# Ruling out fractional charges with products of consecutive integers: 8 electrons in 8 orbitals of pyrrolidine with its C5–H14 bond stretched to 2.75 Å

Pyrrolidine (C₄H₉N, SMILES C1CCNC1, with its heavy atoms numbered from the left), with its C5–H14 bond stretched from 1.09 to 2.75 Å. Bond lengths in Å: N–C5 1.45; C1–C5 1.55; N–H12 1.02. We keep 8 electrons in 8 atom-centred combinations of RHF/6-31G orbitals, and freeze the other 32. They are 1 = sp(N→C5), 2 = sp(C5→N), 3 = sp(N→H12), 4 = s(H12), 5 = sp(C1→C5), 6 = sp(C5→C1), 7 = p(C5→H14), 8 = s(H14). Only h_pp and the Coulomb integrals (pp|qq) are kept, with the mean field of the other repulsion integrals included in h.

H = Σ h_pq E_pq + ½ Σ (pq|rs) (E_pq E_rs − δ_qr E_ps), where E_pq = a†_p↑ a_q↑ + a†_p↓ a_q↓. It is defined by these rounded integrals, in units of 5 millihartree, with h_pq = h_qp and (pq|rs) = (qp|rs) = (rs|pq). Any others are zero.
h11 = −709, h22 = −674, h33 = −682, h44 = −471, h55 = −490, h66 = −646, h77 = −595, h88 = −339
(11|11) = 186, (11|22) = 102, (11|33) = 151, (11|44) = 80, (11|55) = 52, (11|66) = 74, (11|77) = 74, (11|88) = 34, (22|22) = 157, (22|33) = 79, (22|44) = 54, (22|55) = 71, (22|66) = 127, (22|77) = 115, (22|88) = 39, (33|33) = 188, (33|44) = 104, (33|55) = 47, (33|66) = 61, (33|77) = 62, (33|88) = 31, (44|44) = 161, (44|55) = 39, (44|66) = 46, (44|77) = 46, (44|88) = 24, (55|55) = 155, (55|66) = 96, (55|77) = 68, (55|88) = 32, (66|66) = 161, (66|77) = 115, (66|88) = 39, (77|77) = 119, (77|88) = 46, (88|88) = 115

Proved bounds with decimals are rounded down, and the gaps between bounds come from the printed numbers. Means, estimates and other approximate numbers below are rounded one at a time, so a list of them can miss its exact total in the last digit, and one that shows as zero may just be small. The bounds and gains that are used to compare choices come from unrounded coefficients, so a proof with rounded ones can differ from them. Choices that are combined are tuned again together, so their gains do not simply add.

With no hopping, H depends only on the occupations n_p, which are 0, 1 or 2 and add up to 8:
H = Σ h_pp n_p + ½ Σ (pp|pp) n_p (n_p − 1) + Σ_{p<q} (pp|qq) n_p n_q.
Its lowest value E belongs to the best way of assigning whole electrons to the atoms' orbitals. Finding that is hard in general, and a lower bound that is to stay tight as a real molecule's bonds are pulled apart has to solve a problem of this type. The aim is to prove which assignment is best without listing them all.

## Letting the occupations be any real numbers

Eliminate n8 with the total, and complete the square in each of the others. The weights are all positive, and the constant that is left gives E ≥ −2713.53. All the squares vanish when every orbital has the same potential, as in electronegativity equalization, which happens at
n ≈ (1.15, 0.81, 1.35, 0.64, 0.92, 1.08, 0.86, 1.20).

## A good assignment

Rounding these so as to keep their total gives the occupations 11111111, with the energy −2698. Now try moving one electron at a time.
From 11111111, the best moves change the energy by 22 for 2 → 7, 15 for 4 → 3, 23 for 6 → 7 and 24 for 7 → 2. None of them lowers it, so E ≤ −2698.

## Using that they are integers

Any sum q of occupations, with signs, is an integer, so (q − k)(q − k − 1) ≥ 0 for every integer k. Products of any two of the n_p and 2 − n_p are nonnegative too. We may subtract positive multiples of these from H, so long as its quadratic part stays positive, and complete the squares again. A product can help only if it is negative where the bound is now reached. And if the proof is to be exact, the product must be zero for the best assignment.

So in each round we use the unrounded occupations to evaluate (q − k)(q − k − 1) for every short sum q, with the k that makes it lowest, and every product of two of the n_p and 2 − n_p. Each table below has up to ten of the negative ones, picked to favour those that are short, strongly negative, and zero for our assignment. Rounding their tuned multiples can make the quadratic part negative, so we try five choices of safety margin and number of decimals, and keep the first whose bound rounds up to the highest integer.

## Round 1

With sums of up to four occupations, there are 968 products to choose from.

| product | its value there | gain, if it alone is added (computed) |
| --- | --- | --- |
| (n1 − 1)(n1 − 2) | −0.12 | 0.5 |
| (n3 − 1)(n3 − 2) | −0.23 | 3.2 |
| (n8 − 1)(n8 − 2) | −0.16 | 2.5 |
| n2 (n2 − 1) | −0.15 | 0.6 |
| n4 (n4 − 1) | −0.23 | 7.2 |
| (n1 + n3 − 2)(n1 + n3 − 3) | −0.25 | 11.1 |
| (n2 + n4 − 1)(n2 + n4 − 2) | −0.25 | 2.6 |
| (n3 + n8 − 2)(n3 + n8 − 3) | −0.25 | 3.7 |
| (n4 + n5 − 1)(n4 + n5 − 2) | −0.25 | 6.1 |
| (n4 + n7 − 1)(n4 + n7 − 2) | −0.25 | 2.6 |

Each of these is zero for 11111111.

Tuning all the multiples together, and leaving out those that add little, subtract
4(n3 − 1)(n3 − 2) + 27(n8 − 1)(n8 − 2) + 11 n4 (n4 − 1) + 40(n1 + n3 − 2)(n1 + n3 − 3)
Completing the squares exactly then gives E ≥ −2698.07.

## Result

Every assignment has an integer energy, so the bound can be rounded up. That proves that E = −2698 exactly for this Hamiltonian, and that no assignment is better than 11111111. Letting the occupations be any real numbers made the first bound too low by about 78 millihartree.

# The same method for H₈²⁺ as a straight chain with spacing 0.80 Å

H₈²⁺, as a straight chain with spacing 0.80 Å. We keep all 6 electrons, in 8 atom-centred combinations of RHF/cc-pVDZ orbitals. They are 1 = s(H1), 2 = s(H2), 3 = s(H3), 4 = s(H4), 5 = s(H5), 6 = s(H6), 7 = s(H7), 8 = s(H8). Only h_pp and the Coulomb integrals (pp|qq) are kept, with the mean field of the other repulsion integrals included in h.

H = Σ h_pq E_pq + ½ Σ (pq|rs) (E_pq E_rs − δ_qr E_ps), where E_pq = a†_p↑ a_q↑ + a†_p↓ a_q↓. It is defined by these rounded integrals, in units of 10 millihartree, with h_pq = h_qp and (pq|rs) = (qp|rs) = (rs|pq). Any others are zero.
h11 = −186, h22 = −229, h33 = −246, h44 = −256, h55 = −256, h66 = −246, h77 = −229, h88 = −186
(11|11) = 81, (11|22) = 51, (11|33) = 30, (11|44) = 21, (11|55) = 16, (11|66) = 13, (11|77) = 11, (11|88) = 9, (22|22) = 96, (22|33) = 56, (22|44) = 32, (22|55) = 22, (22|66) = 16, (22|77) = 13, (22|88) = 11, (33|33) = 99, (33|44) = 57, (33|55) = 32, (33|66) = 22, (33|77) = 16, (33|88) = 13, (44|44) = 99, (44|55) = 57, (44|66) = 32, (44|77) = 22, (44|88) = 16, (55|55) = 99, (55|66) = 57, (55|77) = 32, (55|88) = 21, (66|66) = 99, (66|77) = 56, (66|88) = 30, (77|77) = 96, (77|88) = 51, (88|88) = 81

With no hopping, H depends only on the occupations n_p, which are 0, 1 or 2 and add up to 6:
H = Σ h_pp n_p + ½ Σ (pp|pp) n_p (n_p − 1) + Σ_{p<q} (pp|qq) n_p n_q.
Its lowest value E belongs to the best way of assigning whole electrons to the atoms' orbitals.

## Letting the occupations be any real numbers

Eliminate n8 with the total, and complete the square in each of the others. The weights are all positive, and the constant that is left gives E ≥ −987.50. All the squares vanish when every orbital has the same potential, as in electronegativity equalization, which happens at
n ≈ (0.73, 0.79, 0.71, 0.77, 0.77, 0.71, 0.79, 0.73).

## A good assignment

Rounding these so as to keep their total gives the occupations 11011011, with the energy −957. Now try moving one electron at a time.
From 11011011, the best moves change the energy by 6 for 1 → 3, 2 for 2 → 3, 2 for 7 → 6 and 6 for 8 → 6. None of them lowers it, so E ≤ −957.

## Round 1

With sums of up to four occupations, there are 968 products to choose from.

| product | its value there | gain, if it alone is added (computed) |
| --- | --- | --- |
| n1 (n1 − 1) | −0.20 | 2.2 |
| n2 (n2 − 1) | −0.16 | 1.0 |
| n3 (n3 − 1) | −0.21 | 2.1 |
| n4 (n4 − 1) | −0.18 | 1.3 |
| n5 (n5 − 1) | −0.18 | 1.3 |
| n6 (n6 − 1) | −0.21 | 2.1 |
| n7 (n7 − 1) | −0.16 | 1.0 |
| n8 (n8 − 1) | −0.20 | 2.2 |
| (n1 + n4 − 1)(n1 + n4 − 2) | −0.25 | 3.6 |
| (n1 + n5 − 1)(n1 + n5 − 2) | −0.25 | 3.5 |

Each of these is zero for 11011011.

Tuning all the multiples together, and leaving out those that add little, subtract
18 n1 (n1 − 1) + 11 n2 (n2 − 1) + 13 n3 (n3 − 1) + 11 n4 (n4 − 1) + 11 n5 (n5 − 1) + 13 n6 (n6 − 1) + 11 n7 (n7 − 1) + 18 n8 (n8 − 1)
Completing the squares exactly then gives E ≥ −967.72.

## Round 2

With the best multiples the quadratic part becomes flat in some directions, so the bound is now reached on a whole line or plane, and what matters is a product's mean over a distribution there. The distribution that the products so far can't rule out has means and variances of about
(0.84, 0.69, 0.71, 0.75, 0.75, 0.71, 0.69, 0.84) and (0.13, 0.21, 0.20, 0.19, 0.19, 0.20, 0.21, 0.13).

| product | its mean there | gain, if it alone is added (computed) |
| --- | --- | --- |
| (n1 + n2 − 1)(n1 + n2 − 2) | −0.24 | 3.4 |
| (n1 + n6 − 1)(n1 + n6 − 2) | −0.24 | 0.7 |
| (n2 + n3 − 1)(n2 + n3 − 2) | −0.24 | 2.0 |
| (n2 + n5 − 1)(n2 + n5 − 2) | −0.25 | 0.7 |
| (n3 + n4 − 1)(n3 + n4 − 2) | −0.25 | 2.9 |
| (n4 + n5 − 1)(n4 + n5 − 2) | −0.25 | 2.3 |
| (n4 + n7 − 1)(n4 + n7 − 2) | −0.25 | 0.7 |
| (n5 + n6 − 1)(n5 + n6 − 2) | −0.25 | 2.9 |
| (n6 + n7 − 1)(n6 + n7 − 2) | −0.24 | 2.0 |
| (n7 + n8 − 1)(n7 + n8 − 2) | −0.24 | 3.4 |

Each of these is zero for 11011011.

Tuning all the multiples together, and leaving out those that add little, subtract in all
14 n1 (n1 − 1) + 9 n2 (n2 − 1) + 9 n3 (n3 − 1) + 4 n5 (n5 − 1) + 9 n6 (n6 − 1) + 8 n7 (n7 − 1) + 16 n8 (n8 − 1) + 14(n1 + n2 − 1)(n1 + n2 − 2) + 10(n2 + n3 − 1)(n2 + n3 − 2) + 7(n3 + n4 − 1)(n3 + n4 − 2) + 13(n4 + n5 − 1)(n4 + n5 − 2) + 10(n5 + n6 − 1)(n5 + n6 − 2) + 7(n6 + n7 − 1)(n6 + n7 − 2) + 11(n7 + n8 − 1)(n7 + n8 − 2)
Completing the squares exactly then gives E ≥ −957.38.

## Result

Every assignment has an integer energy, so the bound can be rounded up. That proves that E = −957 exactly for this Hamiltonian, and that no assignment is better than 11011011. Letting the occupations be any real numbers made the first bound too low by about 305 millihartree.

# The same method for H₈²⁺ as a straight chain with spacing 1.00 Å

H₈²⁺, as a straight chain with spacing 1.00 Å. We keep all 6 electrons, in 8 atom-centred combinations of RHF/cc-pVDZ orbitals. They are 1 = s(H1), 2 = s(H2), 3 = s(H3), 4 = s(H4), 5 = s(H5), 6 = s(H6), 7 = s(H7), 8 = s(H8). Only h_pp and the Coulomb integrals (pp|qq) are kept, with the mean field of the other repulsion integrals included in h.

H = Σ h_pq E_pq + ½ Σ (pq|rs) (E_pq E_rs − δ_qr E_ps), where E_pq = a†_p↑ a_q↑ + a†_p↓ a_q↓. It is defined by these rounded integrals, in units of 10 millihartree, with h_pq = h_qp and (pq|rs) = (qp|rs) = (rs|pq). Any others are zero.
h11 = −169, h22 = −207, h33 = −224, h44 = −231, h55 = −231, h66 = −224, h77 = −207, h88 = −169
(11|11) = 77, (11|22) = 45, (11|33) = 25, (11|44) = 17, (11|55) = 13, (11|66) = 10, (11|77) = 9, (11|88) = 7, (22|22) = 86, (22|33) = 47, (22|44) = 26, (22|55) = 17, (22|66) = 13, (22|77) = 10, (22|88) = 9, (33|33) = 88, (33|44) = 48, (33|55) = 26, (33|66) = 18, (33|77) = 13, (33|88) = 10, (44|44) = 87, (44|55) = 48, (44|66) = 26, (44|77) = 17, (44|88) = 13, (55|55) = 87, (55|66) = 48, (55|77) = 26, (55|88) = 17, (66|66) = 88, (66|77) = 47, (66|88) = 25, (77|77) = 86, (77|88) = 45, (88|88) = 77

With no hopping, H depends only on the occupations n_p, which are 0, 1 or 2 and add up to 6:
H = Σ h_pp n_p + ½ Σ (pp|pp) n_p (n_p − 1) + Σ_{p<q} (pp|qq) n_p n_q.
Its lowest value E belongs to the best way of assigning whole electrons to the atoms' orbitals.

## Letting the occupations be any real numbers

Eliminate n8 with the total, and complete the square in each of the others. The weights are all positive, and the constant that is left gives E ≥ −930.72. All the squares vanish when every orbital has the same potential, as in electronegativity equalization, which happens at
n ≈ (0.67, 0.79, 0.76, 0.78, 0.78, 0.76, 0.79, 0.67).

## A good assignment

Rounding these so as to keep their total gives the occupations 01111110, with the energy −894. Now try moving one electron at a time.
From 01111110, the best moves change the energy by −1 for 2 → 1, −3 for 3 → 1, −1 for 4 → 1 and −3 for 6 → 8. Take 3 → 1.
From 11011110, the best moves change the energy by 2 for 2 → 3, 2 for 4 → 3, 2 for 6 → 8 and 0 for 7 → 8. None of them lowers it, so E ≤ −897.

## Round 1

With sums of up to four occupations, there are 968 products to choose from.

| product | its value there | gain, if it alone is added (computed) |
| --- | --- | --- |
| n1 (n1 − 1) | −0.22 | 3.3 |
| n2 (n2 − 1) | −0.16 | 1.0 |
| n3 (n3 − 1) | −0.18 | 1.4 |
| n4 (n4 − 1) | −0.17 | 1.1 |
| n5 (n5 − 1) | −0.17 | 1.1 |
| n6 (n6 − 1) | −0.18 | 1.4 |
| n7 (n7 − 1) | −0.16 | 1.0 |
| n8 (n8 − 1) | −0.22 | 3.3 |
| (n1 + n2 − 1)(n1 + n2 − 2) | −0.25 | 6.0 |
| (n3 + n6 − 1)(n3 + n6 − 2) | −0.25 | 2.9 |

Each of these is zero for 11011110.

Tuning all the multiples together, and leaving out those that add little, subtract
21 n1 (n1 − 1) + 10 n2 (n2 − 1) + 9 n3 (n3 − 1) + 12 n4 (n4 − 1) + 13 n5 (n5 − 1) + 12 n6 (n6 − 1) + 11 n7 (n7 − 1) + 19 n8 (n8 − 1) + 15(n1 + n2 − 1)(n1 + n2 − 2)
Completing the squares exactly then gives E ≥ −906.70.

## Round 2

With the best multiples the quadratic part becomes flat in some directions, so the bound is now reached on a whole line or plane, and what matters is a product's mean over a distribution there. The distribution that the products so far can't rule out has means and variances of about
(0.73, 0.74, 0.72, 0.82, 0.76, 0.79, 0.75, 0.69) and (0.19, 0.19, 0.20, 0.15, 0.18, 0.17, 0.19, 0.21).

| product | its mean there | gain, if it alone is added (computed) |
| --- | --- | --- |
| (n1 + n6 − 1)(n1 + n6 − 2) | −0.22 | 0.2 |
| (n1 + n8 − 1)(n1 + n8 − 2) | −0.23 | 0.3 |
| (n2 + n3 − 1)(n2 + n3 − 2) | −0.23 | 0.7 |
| (n2 + n5 − 1)(n2 + n5 − 2) | −0.22 | 0.2 |
| (n3 + n4 − 1)(n3 + n4 − 2) | −0.20 | 0.6 |
| (n4 + n5 − 1)(n4 + n5 − 2) | −0.24 | 1.4 |
| (n5 + n6 − 1)(n5 + n6 − 2) | −0.22 | 1.0 |
| (n6 + n7 − 1)(n6 + n7 − 2) | −0.22 | 0.7 |
| (n7 + n8 − 1)(n7 + n8 − 2) | −0.23 | 1.9 |
| (n2 + n5 + n6 − n4 − 1)(n2 + n5 + n6 − n4 − 2) | −0.24 | 0.3 |

Each of these is zero for 11011110.

Tuning all the multiples together, and leaving out those that add little, subtract in all
18.6 n1 (n1 − 1) + 9.8 n2 (n2 − 1) + 9.2 n3 (n3 − 1) + 8.3 n4 (n4 − 1) + 8.2 n5 (n5 − 1) + 9.2 n6 (n6 − 1) + 9.7 n7 (n7 − 1) + 18.4 n8 (n8 − 1) + 11.6(n1 + n2 − 1)(n1 + n2 − 2) + 6.8(n2 + n3 − 1)(n2 + n3 − 2) + 7.4(n3 + n4 − 1)(n3 + n4 − 2) + 10.4(n4 + n5 − 1)(n4 + n5 − 2) + 7.8(n5 + n6 − 1)(n5 + n6 − 2) + 7(n6 + n7 − 1)(n6 + n7 − 2) + 11.2(n7 + n8 − 1)(n7 + n8 − 2)
Completing the squares exactly then gives E ≥ −897.78.

## Result

Every assignment has an integer energy, so the bound can be rounded up. That proves that E = −897 exactly for this Hamiltonian, and that no assignment is better than 11011110. Letting the occupations be any real numbers made the first bound too low by about 337 millihartree.

# The same method for H₈²⁺ as a straight chain with spacing 2.25 Å

H₈²⁺, as a straight chain with spacing 2.25 Å. We keep all 6 electrons, in 8 atom-centred combinations of RHF/cc-pVDZ orbitals. They are 1 = s(H1), 2 = s(H2), 3 = s(H3), 4 = s(H4), 5 = s(H5), 6 = s(H6), 7 = s(H7), 8 = s(H8). Only h_pp and the Coulomb integrals (pp|qq) are kept, with the mean field of the other repulsion integrals included in h.

H = Σ h_pq E_pq + ½ Σ (pq|rs) (E_pq E_rs − δ_qr E_ps), where E_pq = a†_p↑ a_q↑ + a†_p↓ a_q↓. It is defined by these rounded integrals, in units of 10 millihartree, with h_pq = h_qp and (pq|rs) = (qp|rs) = (rs|pq). Any others are zero.
h11 = −112, h22 = −132, h33 = −140, h44 = −143, h55 = −143, h66 = −140, h77 = −132, h88 = −112
(11|11) = 66, (11|22) = 24, (11|33) = 12, (11|44) = 8, (11|55) = 6, (11|66) = 5, (11|77) = 4, (11|88) = 3, (22|22) = 63, (22|33) = 24, (22|44) = 12, (22|55) = 8, (22|66) = 6, (22|77) = 5, (22|88) = 4, (33|33) = 66, (33|44) = 23, (33|55) = 12, (33|66) = 8, (33|77) = 6, (33|88) = 5, (44|44) = 64, (44|55) = 24, (44|66) = 12, (44|77) = 8, (44|88) = 6, (55|55) = 64, (55|66) = 23, (55|77) = 12, (55|88) = 8, (66|66) = 66, (66|77) = 24, (66|88) = 12, (77|77) = 63, (77|88) = 24, (88|88) = 66

With no hopping, H depends only on the occupations n_p, which are 0, 1 or 2 and add up to 6:
H = Σ h_pp n_p + ½ Σ (pp|pp) n_p (n_p − 1) + Σ_{p<q} (pp|qq) n_p n_q.
Its lowest value E belongs to the best way of assigning whole electrons to the atoms' orbitals.

## Letting the occupations be any real numbers

Eliminate n8 with the total, and complete the square in each of the others. The weights are all positive, and the constant that is left gives E ≥ −655.20. All the squares vanish when every orbital has the same potential, as in electronegativity equalization, which happens at
n ≈ (0.66, 0.77, 0.78, 0.79, 0.79, 0.78, 0.77, 0.66).

## A good assignment

Rounding these so as to keep their total gives the occupations 01111110, with the energy −623. Now try moving one electron at a time.
From 01111110, the best moves change the energy by 0 for 2 → 1, 2 for 3 → 1, 2 for 6 → 8 and 0 for 7 → 8. None of them lowers it, so E ≤ −623.

## Round 1

With sums of up to four occupations, there are 968 products to choose from.

| product | its value there | gain, if it alone is added (computed) |
| --- | --- | --- |
| n1 (n1 − 1) | −0.22 | 3.5 |
| n2 (n2 − 1) | −0.18 | 1.3 |
| n3 (n3 − 1) | −0.17 | 1.3 |
| n4 (n4 − 1) | −0.16 | 1.1 |
| n5 (n5 − 1) | −0.16 | 1.1 |
| n6 (n6 − 1) | −0.17 | 1.3 |
| n7 (n7 − 1) | −0.18 | 1.3 |
| n8 (n8 − 1) | −0.22 | 3.5 |
| (n1 + n4 − 1)(n1 + n4 − 2) | −0.25 | 3.2 |
| (n2 + n7 − 1)(n2 + n7 − 2) | −0.25 | 2.8 |

Each of these is zero for 01111110.

Tuning all the multiples together, and leaving out those that add little, subtract
23 n1 (n1 − 1) + 13 n2 (n2 − 1) + 16 n3 (n3 − 1) + 16 n4 (n4 − 1) + 16 n5 (n5 − 1) + 16 n6 (n6 − 1) + 14 n7 (n7 − 1) + 23 n8 (n8 − 1)
Completing the squares exactly then gives E ≥ −629.43.

## Round 2

With the best multiples the quadratic part becomes flat in some directions, so the bound is now reached on a whole line or plane, and what matters is a product's mean over a distribution there. The distribution that the products so far can't rule out has means and variances of about
(0.69, 0.68, 0.84, 0.80, 0.80, 0.84, 0.68, 0.69) and (0.22, 0.22, 0.14, 0.16, 0.16, 0.14, 0.22, 0.22).

| product | its mean there | gain, if it alone is added (computed) |
| --- | --- | --- |
| (n1 + n2 − 1)(n1 + n2 − 2) | −0.23 | 1.5 |
| (n1 + n4 − 1)(n1 + n4 − 2) | −0.25 | 0.4 |
| (n1 + n6 − 1)(n1 + n6 − 2) | −0.24 | 0.4 |
| (n2 + n3 − 1)(n2 + n3 − 2) | −0.24 | 0.9 |
| (n2 + n5 − 1)(n2 + n5 − 2) | −0.25 | 0.3 |
| (n3 + n8 − 1)(n3 + n8 − 2) | −0.24 | 0.4 |
| (n4 + n5 − 1)(n4 + n5 − 2) | −0.24 | 1.2 |
| (n4 + n7 − 1)(n4 + n7 − 2) | −0.25 | 0.3 |
| (n5 + n8 − 1)(n5 + n8 − 2) | −0.25 | 0.4 |
| (n6 + n7 − 1)(n6 + n7 − 2) | −0.24 | 0.9 |

Each of these is zero for 01111110.

Tuning all the multiples together, and leaving out those that add little, subtract in all
22.7 n1 (n1 − 1) + 13.6 n2 (n2 − 1) + 16 n3 (n3 − 1) + 16.4 n4 (n4 − 1) + 15.9 n5 (n5 − 1) + 16.7 n6 (n6 − 1) + 13.9 n7 (n7 − 1) + 22.4 n8 (n8 − 1) + 6.6(n1 + n2 − 1)(n1 + n2 − 2) + 3.3(n2 + n3 − 1)(n2 + n3 − 2) + 4.6(n4 + n5 − 1)(n4 + n5 − 2) + 3.8(n6 + n7 − 1)(n6 + n7 − 2)
Completing the squares exactly then gives E ≥ −625.39.

## Round 3

With the best multiples the quadratic part becomes flat in some directions, so the bound is now reached on a whole line or plane, and what matters is a product's mean over a distribution there. The distribution that the products so far can't rule out has means and variances of about
(0.04, 1.00, 0.89, 0.91, 0.87, 0.86, 0.76, 0.68) and (0.04, 0.00, 0.10, 0.08, 0.12, 0.12, 0.18, 0.22).

| product | its mean there | gain, if it alone is added (computed) |
| --- | --- | --- |
| (n3 + n4 − 1)(n3 + n4 − 2) | −0.16 | 0.3 |
| (n3 + n7 − 1)(n3 + n7 − 2) | −0.20 | 0.0 |
| (n4 + n8 − 1)(n4 + n8 − 2) | −0.20 | 0.0 |
| (n5 + n6 − 1)(n5 + n6 − 2) | −0.17 | 0.4 |
| (n7 + n8 − 1)(n7 + n8 − 2) | −0.24 | 1.5 |
| (n1 + n4 + n8 − 1)(n1 + n4 + n8 − 2) | −0.22 | 0.0 |
| (n1 + n7 + n8 − 1)(n1 + n7 + n8 − 2) | −0.21 | 0.1 |
| (n2 + n4 + n8 − 2)(n2 + n4 + n8 − 3) | −0.20 | 0.0 |
| (n2 + n7 + n8 − 2)(n2 + n7 + n8 − 3) | −0.24 | 0.1 |
| (n4 + n5 + n6 − 2)(n4 + n5 + n6 − 3) | −0.22 | 0.3 |

Each of these is zero for 01111110.

Tuning all the multiples together, and leaving out those that add little, subtract in all
21.8 n1 (n1 − 1) + 13.5 n2 (n2 − 1) + 13.6 n3 (n3 − 1) + 13.2 n4 (n4 − 1) + 12.5 n5 (n5 − 1) + 13.1 n6 (n6 − 1) + 13.2 n7 (n7 − 1) + 21.9 n8 (n8 − 1) + 7.5(n1 + n2 − 1)(n1 + n2 − 2) + 4.2(n2 + n3 − 1)(n2 + n3 − 2) + 5.4(n4 + n5 − 1)(n4 + n5 − 2) + 4.7(n6 + n7 − 1)(n6 + n7 − 2) + 3.6(n3 + n4 − 1)(n3 + n4 − 2) + 3.4(n5 + n6 − 1)(n5 + n6 − 2) + 8.2(n7 + n8 − 1)(n7 + n8 − 2)
Completing the squares exactly then gives E ≥ −623.65.

## Result

Every assignment has an integer energy, so the bound can be rounded up. That proves that E = −623 exactly for this Hamiltonian, and that no assignment is better than 01111110. Letting the occupations be any real numbers made the first bound too low by about 322 millihartree.